Lowest level of a quantum-well structure with 350 meV barriers

In this cross-section the outer rectangles reach to infinity. The inner columns are 6, 4 and 6 nm wide, and the inner rows, from the top, 4 and 5 nm high.

  1    2    3   [4]   5
 [6]  [7]   8   [9]  10
 11  [12] [13] [14]  15
 16  [17]  18   19   20

Brackets mark the well material, with V = 0 and effective mass m = 0.067. Elsewhere V = 350 meV and m = 0.1. Bound the lowest level E of −∇·c∇ + V in the plane, where c = (38.1/m) meV·nm², and its binding energy below the continuum of the quantum wells. Then bound the probabilities of some well-occupied rectangles.

Bounds, including those on the binding energy and probabilities, are rounded outwards (lower ones down, upper ones up). Gaps, binding energies and the probabilities' ranges come from the printed bounds.

In meV and nm, c = 568.7 in the well and 381.0 outside. Motion along any one column or row costs at least that line's one-dimensional lowest level ε.

line | well widths | ε ≥
column 1, 6, 11, 16 | 4 nm | 110
column 2, 7, 12, 17 | unbounded | 0
column 3, 8, 13, 18 | 5 nm | 84.8
column 4, 9, 14, 19 | unbounded | 0
column 5, 10, 15, 20 | no well | 350
row 1, 2, 3, 4, 5 | 6 nm | 67.4
row 6, 7, 8, 9, 10 | unbounded and 6 nm | 0
row 11, 12, 13, 14, 15 | 16 nm | 15.3
row 16, 17, 18, 19, 20 | 6 nm | 67.4

The outermost lines put the continuum's edge between 67.402 and 67.403. With ε as the potential along the other axis, and the smaller c throughout, the adiabatic bound is E ≥ 32.8 by columns and 26.3 by rows. Hard walls around a 6 nm strip give E ≤ 568.7×π²/36 ≤ 156.0, too high to show binding.

Hersch's method gives each shared border its own number p, and adds p∫ψ² over that border to the energy on one side and −p∫ψ² on the other, which changes nothing in total. Each rectangle then separates into intervals with these Robin coefficients at their ends (c∂ψ/∂n + pψ = 0), and E is at least the lowest rectangle's level. The table gives each interval's two coefficients and its ground state, with rounded constants and coordinates measured within the rectangle, and adds up the exact levels, each rounded down.

rectangle | x ends: ground state | y ends: ground state | level ≥
1 | (open, −60): exp(0.157x) | (−325, open): exp(−0.853y) | 350 − 9.5 − 277.3 = 63.2
2 | (60, 235): sin(0.277(6−x) + 0.42) | (−350, open): exp(−0.919y) | 350 + 29.3 − 321.6 = 57.7
3 | (−235, −325): cosh(0.863x − 0.90) | (−40, open): exp(−0.105y) | 350 − 284.0 − 4.2 = 61.8
4 | (325, 330): sin(0.344(6−x) + 0.54) | (−75, open): exp(−0.132y) | 67.3 − 9.9 = 57.4
5 | (−330, open): exp(−0.866x) | (−50, open): exp(−0.131y) | 350 − 285.9 − 6.6 = 57.5
6 | (open, −125): exp(0.220x) | (145, 325): cos(0.389y − 0.58) | −27.5 + 85.8 = 58.3
7 | (125, 200): cos(0.268x − 0.69) | (−65, 350): sin(0.180(4−y) + 0.28) | 40.7 + 18.4 = 59.1
8 | (−200, −195): cosh(0.615(4−x) − 1.2) | (−235, 40): cosh(0.623(4−y) + 0.17) | 350 − 144.3 − 147.9 = 57.8
9 | (195, 340): sin(0.318(6−x) + 0.49) | (−45, 75): sin(0.0507(4−y) + 0.37) | 57.3 + 1.4 = 58.7
10 | (−340, open): exp(−0.892x) | (25, 50): cos(0.213y − 0.30) | 350 − 303.5 + 17.2 = 63.7
11 | (open, −295): exp(0.774x) | (10, −145): cosh(0.394y + 0.067) | 350 − 228.5 − 59.1 = 62.4
12 | (295, 55): sin(0.249x + 0.45) | (55, 65): cos(0.197y − 0.46) | 35.2 + 21.9 = 57.1
13 | (−55, 40): cosh(0.118(4−x) + 0.69) | (205, 235): cos(0.340y − 0.82) | −7.9 + 65.5 = 57.6
14 | (−40, 340): sin(0.147(6−x) + 0.24) | (345, 45): sin(0.282y + 0.43) | 12.3 + 45.1 = 57.4
15 | (−340, open): exp(−0.892x) | (195, −25): sin(0.177y + 0.33) | 350 − 303.5 + 11.8 = 58.3
16 | (open, −330): exp(0.866x) | (open, −10): exp(0.0262y) | 350 − 285.9 − 0.3 = 63.8
17 | (330, 260): sin(0.332x + 0.52) | (open, −55): exp(0.0967y) | 62.7 − 5.4 = 57.3
18 | (−260, −30): cosh(0.689(4−x) − 0.11) | (open, −205): exp(0.538y) | 350 − 181.1 − 110.4 = 58.5
19 | (30, 270): sin(0.254(6−x) + 0.34) | (open, −345): exp(0.906y) | 350 + 24.6 − 312.5 = 62.1
20 | (−270, open): exp(−0.709x) | (open, −195): exp(0.512y) | 350 − 191.4 − 99.9 = 58.7

Hence E ≥ 57.1, set by rectangle 12. Subdividing tightens this. Each row below uses the optimal p on its grid for the lower bound, and Rayleigh–Ritz with piecewise biquadratic functions for the upper one. Those end in exponential tails.

parts per inner side | per open side | numbers p | lower | upper | gap/binding | time
1 | 1 | 31 | 57.85 | 70.71 | 198% | 9 ms
2 | 2 | 142 | 59.99 | 61.45 | 23% | 30 ms
4 | 4 | 604 | 60.64 | 60.96 | 4.9% | 80 ms
8 | 8 | 2488 | 60.848 | 60.925 | 1.2% | 0.5 s
16 | 17 | 10676 | 60.902 | 60.922 | 0.31% | 3.9 s

It binds by 6.480 to 6.501 meV (the table divides by the first), where the adiabatic bound allows 34.7 and the certificate 10.4.

Add a potential ±v where the ground state has probability P. As a trial state it gives E(±v) ≤ E ± vP, so with E ≤ 60.922, Hersch's lower bounds on E(+v) and E(−v) confine P.

place | v | E(+v) ≥ | E(−v) ≥ | proved range of P | best trial state
12 | 5 | 62.214 | 59.327 | 25.8% to 31.9% | 28.9%
17 | 2 | 61.306 | 60.327 | 19.2% to 29.8% | 24.5%
13 | 5 | 61.477 | 60.172 | 11.1% to 15.0% | 13.0%
7 | 5 | 61.283 | 60.366 | 7.2% to 11.2% | 9.1%
the barrier | 5 | 61.147 | 60.544 | 4.5% to 7.6% | 6.0%